Certifying the spin gap of a seven-site cluster with eight bonds in the attractive Hubbard model

The seven sites have one orbital each, and the eight bonds are 1–2–…–7, 1–3 and 3–7. The Hamiltonian is H = −Σ tᵢⱼhᵢⱼ + U Σ nᵢ↑nᵢ↓, where hᵢⱼ = Σσ (c†ᵢσ cⱼσ + h.c.) hops along a bond. The hopping tᵢⱼ is 1.5 on 1–2, and 1 on the other bonds, with U = −2.

For six electrons in this finite lattice model, E(S) is the lowest energy with total spin S. Which spin lies lowest, and by how much?

Bounds are rounded outwards (lower ones down, upper ones up). Gaps and percentages come from the rounded numbers.

The one-electron levels are −2.672, −1.592, −0.618, −0.125, 1.500, 1.618 and 1.888, so six free electrons close a shell below a gap of 0.493. Site by site, the frontier orbitals are (0, 0, 0, 0.60, 0.37, −0.37, −0.60) at −0.618 and (0.33, 0.33, −0.45, −0.36, 0.41, 0.41, −0.36) at −0.125. Lieb's theorem for attraction gives a singlet ground state, but not the size of the gap.

S | multiplets | free electrons | E(S) ≤ (numerical eigenvector)
0 | 490 | −9.76 | −12.956
1 | 588 | −9.27 | −11.787
2 | 140 | −6.18 | −7.835
3 | 7 | −1.89 | −1.887

The trial states suggest Δ = E(1) − E(0) ≈ 1.169, but a positive lower bound on Δ needs a lower bound on E(1) above −12.956. We minimize ⟨H⟩ over moments for which ⟨A†B⟩ is a positive semidefinite matrix, and verify the dual solution in interval arithmetic. The sector enters as ⟨A†Z⟩ = 0 for Z = Σnᵢ − 6 and the total Sᶻ − S and S⁺, which annihilate a multiplet's top state. Moments are averaged over the four permutations of the sites that preserve H. Rung 0 draws A and B from 1, cᵢσ, nᵢ, nᵢ↑nᵢ↓, cᵢ↑cᵢ↓ and the spins Sᵢ, and each later rung adds a family, all together with adjoints, spin-rotated images and i ↔ j.

rung | added | moments | seconds | E(0) ≥ | E(1) ≥ | Δ ≥ | Δ ≤
0 | – | 75 and 133 | 0.07 | −15.763 | −13.270 | −0.314 | 3.976
1 | nᵢ↓cᵢ↑ on the 7 sites | 102 and 187 | 0.09 | −13.263 | −11.981 | 0.975 | 1.476
2 | c†ⱼ↓cᵢ↑cᵢ↓ on the 8 bonds | 196 and 373 | 0.2 | −13.214 | −11.883 | 1.073 | 1.427
3 | nᵢcⱼ↑ on the 8 bonds | 334 and 643 | 0.4 | −13.020 | −11.819 | 1.137 | 1.233
4 | c†ᵢσ cⱼσ′ and cᵢσ cⱼσ′ on the 8 bonds | 422 and 877 | 0.7 | −13.018 | −11.814 | 1.142 | 1.231
5 | c†ₖ↓cᵢ↑cᵢ↓ on the 9 pairs i, k two bonds apart | 583 and 1201 | 1.9 | −12.998 | −11.804 | 1.152 | 1.211
6 | nᵢcₖ↑ on the 9 pairs i, k two bonds apart | 697 and 1435 | 3.1 | −12.983 | −11.798 | 1.158 | 1.196
7 | Sᶻᵢcⱼ↑ + S⁻ᵢcⱼ↓ on the 8 bonds | 934 and 1935 | 6.5 | −12.969 | −11.793 | 1.163 | 1.182

Rung 1 is the first to prove Δ > 0, and the last bracket is 1.6% as wide as the expected gap. For the other spins, rung 0 without the condition on S⁺ gives E(S) ≥ −8.178 for all S ≥ 2. So the ground state is a singlet, and these bounds put every other spin at least 1.163 higher. Here the sectors are small enough for verified Cholesky factorizations of H − E. With the numerical eigenvectors they give −12.9561 ≤ E(0) ≤ −12.9560 and −11.7879 ≤ E(1) ≤ −11.7878, so 1.1681 ≤ Δ ≤ 1.1683. The differences of each rung's two lower bounds, 1.282, 1.331, 1.201, 1.204, 1.194, 1.185 and 1.176 from rung 1 on, are only estimates. At rung 7, a rotation-invariant mixture with only ⟨S²⟩ ≥ 2 has 934 moments and gives E(1) ≥ −12.395, a loss of 0.602. Keeping Sᶻ = 1 but dropping the condition on S⁺ gives −11.793, with no loss at these digits.

Some uncertified moments at rung 7, beside the symmetry-averaged trial states', are:

moment | S = 0, optimum | S = 0, trial | S = 1, optimum | S = 1, trial
⟨Sᶻ₁⟩ | 0.000 | 0.000 | 0.067 | 0.066
⟨Sᶻ₃⟩ | 0.000 | 0.000 | 0.119 | 0.119
⟨Sᶻ₄⟩ | 0.000 | 0.000 | 0.217 | 0.217
⟨Sᶻ₅⟩ | 0.000 | 0.000 | 0.157 | 0.157
⟨h₁₂⟩ | 1.416 | 1.415 | 1.548 | 1.551
⟨h₁₃⟩ | 1.080 | 1.090 | 0.812 | 0.812
⟨h₃₄⟩ | 0.603 | 0.588 | 0.900 | 0.899
⟨h₄₅⟩ | 1.516 | 1.540 | 1.012 | 1.012
⟨h₅₆⟩ | 0.722 | 0.702 | 1.215 | 1.218
electrons per orbital at −1.592 | 1.927 | 1.926 | 1.955 | 1.956
electrons per orbital at −0.618 | 1.780 | 1.812 | 1.000 | 0.999
electrons per orbital at −0.125 | 0.216 | 0.184 | 0.987 | 0.989
electrons per orbital at 1.500 | 0.022 | 0.021 | 0.026 | 0.026

For other values of U the first rungs give these lower bounds on Δ.

U | E(0) ≤ | E(1) ≤ | difference | rung 1 | rung 2 | rung 3 | rung 4 | rung 5 | rung 6 | rung 7
−8 | −27.040 | −21.749 | 5.291 | 4.142 | 4.650 | 5.031 | 5.044 | 5.104 | 5.144 | 5.200
1 | −8.563 | −8.243 | 0.320 | 0.263 | 0.291 | 0.310 | 0.311 | 0.315 | 0.317 | 0.319
2 | −7.616 | −7.384 | 0.232 | 0.021 | 0.122 | 0.192 | 0.197 | 0.211 | 0.219 | 0.227
4 | −6.304 | −6.124 | 0.180 | −0.350 | −0.150 | 0.036 | 0.065 | 0.101 | 0.123 | 0.158
8 | −4.947 | −4.801 | 0.146 | −0.661 | −0.450 | −0.093 | −0.035 | 0.000 | 0.032 | 0.108
16 | −3.923 | −3.838 | 0.085 | −0.802 | −0.669 | −0.140 | −0.045 | −0.026 | −0.006 | 0.054